The critical coupling of a well with an algebraic tail in four dimensions

(a) A particle in four dimensions has H = p² − λv, with ħ = 1, v = y²(1 + y²) and y = 1/(1 + r²). Enclose the coupling λ₁ above which it has a negative level.
(b) Enclose the coupling λ₁ above which it has a negative level with angular momentum ℓ = 1. The rest is as in (a).
(c) Enclose the coupling λ₁ above which it has a negative level with angular momentum ℓ = 2. The rest is as in (a).

Bounds are rounded outwards (lower ones down, upper ones up). Gaps and percentages come from the rounded numbers as printed.

(a) The lowest state f is radial. Here ∇²f = f″ + 3f′/r, with weight r³. Below, f, g, h and both sides of the rule for −∇² carry an unwritten factor y, which gives the zero-energy decay. Let G invert f ↦ −∇²f; here −∇² takes yⁿ to (4n + 4)[(n + 2)yⁿ⁺² − nyⁿ⁺¹]. Then 1/λ₁ is the top eigenvalue of the positive Birman–Schwinger operator K = Gv. The trace of K is ∫rv dr/2 = 1/3, so λ₁ ≥ 3.

For f > 0 and g = Kf, −∇²g = vf, so Barta's inequality and the Rayleigh quotient of g give inf f/g ≤ λ₁ ≤ ∫vfg/∫vg². Integrals use ∫yⁿ⁺¹/∫yⁿ = n/(n + 2) with that factor squared and the weight, in units of ∫y².

With f = 1, vf = y² + y⁴ and g = (1/48)h, where h = 7 + y + y².
  (7 + y + y²)(f/g − 16/3) = 32/3 − 16y/3 − 16y²/3 = (1 − y)(32/3 + 16y/3) ≥ 0
  ∫vfh = 7 + 1/2 + 12/5 + 1/5 + 1/7 = 717/70
  ∫vh² = 49 + 7 + 96/5 + 16/5 + 16/7 + 3/14 + 1/12 = 4859/60
So λ₁ ≥ 16/3 > 5.333 and λ₁ ≤ 48·(717/70)/(4859/60) < 6.072.

So 5.333 ≤ λ₁ ≤ 6.072, a gap of 12% of λ₁ itself. Numerically (uncertified) λ₁ ≈ 6.0604. On the same scale the lower bounds 3.000 and 5.333 miss it by 50% and 12%, and the upper by 0.19%.

(b) Writing ψ = rYf(r), with Y a spherical harmonic, makes f a radial function in 6 dimensions, with ∇²f = f″ + 5f′/r and weight r⁵. Below, f, g, h and both sides of the rule for −∇² carry an unwritten factor y², which gives the zero-energy decay. Let G invert f ↦ −∇²f; here −∇² takes yⁿ to (4n + 8)[(n + 3)yⁿ⁺² − nyⁿ⁺¹]. The trace of K is ∫rv dr/4 = 1/6, so λ₁ ≥ 6.

Integrals use ∫yⁿ⁺¹/∫yⁿ = (n + 1)/(n + 4) with that factor squared and the weight, in units of ∫y².

With f = 1, vf = y² + y⁴ and g = (1/240)h, where h = 11 + 2y + 3y².
  (11 + 2y + 3y²)(f/g − 15) = 75 − 30y − 45y² = (1 − y)(75 + 45y) ≥ 0
  ∫vfh = 11 + 1 + 4 + 5/14 + 5/14 = 117/7
  ∫vh² = 121 + 22 + 382/7 + 10 + 395/42 + 1 + 6/11 = 100957/462
So λ₁ ≥ 15 and λ₁ ≤ 240·(117/7)/(100957/462) < 18.36.

So 15.00 ≤ λ₁ ≤ 18.36, a gap of 18% of λ₁ itself. Numerically (uncertified) λ₁ ≈ 18.250. On the same scale the lower bounds 6.00 and 15.00 miss it by 67% and 18%, and the upper by 0.60%.

(c) Writing ψ = r²Yf(r), with Y a spherical harmonic, makes f a radial function in 8 dimensions, with ∇²f = f″ + 7f′/r and weight r⁷. Below, f, g, h and both sides of the rule for −∇² carry an unwritten factor y³, which gives the zero-energy decay. Let G invert f ↦ −∇²f; here −∇² takes yⁿ to (4n + 12)[(n + 4)yⁿ⁺² − nyⁿ⁺¹]. The trace of K is ∫rv dr/6 = 1/9, so λ₁ ≥ 9.

Integrals use ∫yⁿ⁺¹/∫yⁿ = (n + 2)/(n + 6) with that factor squared and the weight, in units of ∫y².

With f = 1, vf = y² + y⁴ and g = (1/720)h, where h = 16 + 3y + 6y².
  (16 + 3y + 6y²)(f/g − 144/5) = 1296/5 − 432y/5 − 864y²/5 = (1 − y)(1296/5 + 864y/5) ≥ 0
  ∫vfh = 16 + 3/2 + 55/9 + 1/2 + 7/11 = 2450/99
  ∫vh² = 256 + 48 + 2285/18 + 22 + 553/22 + 28/11 + 252/143 = 620834/1287
So λ₁ ≥ 144/5 = 28.8 and λ₁ ≤ 720·(2450/99)/(620834/1287) < 36.94.

So 28.80 ≤ λ₁ ≤ 36.94, a gap of 22% of λ₁ itself. Numerically (uncertified) λ₁ ≈ 36.570. On the same scale the lower bounds 9.00 and 28.80 miss it by 75% and 21%, and the upper by 1.0%.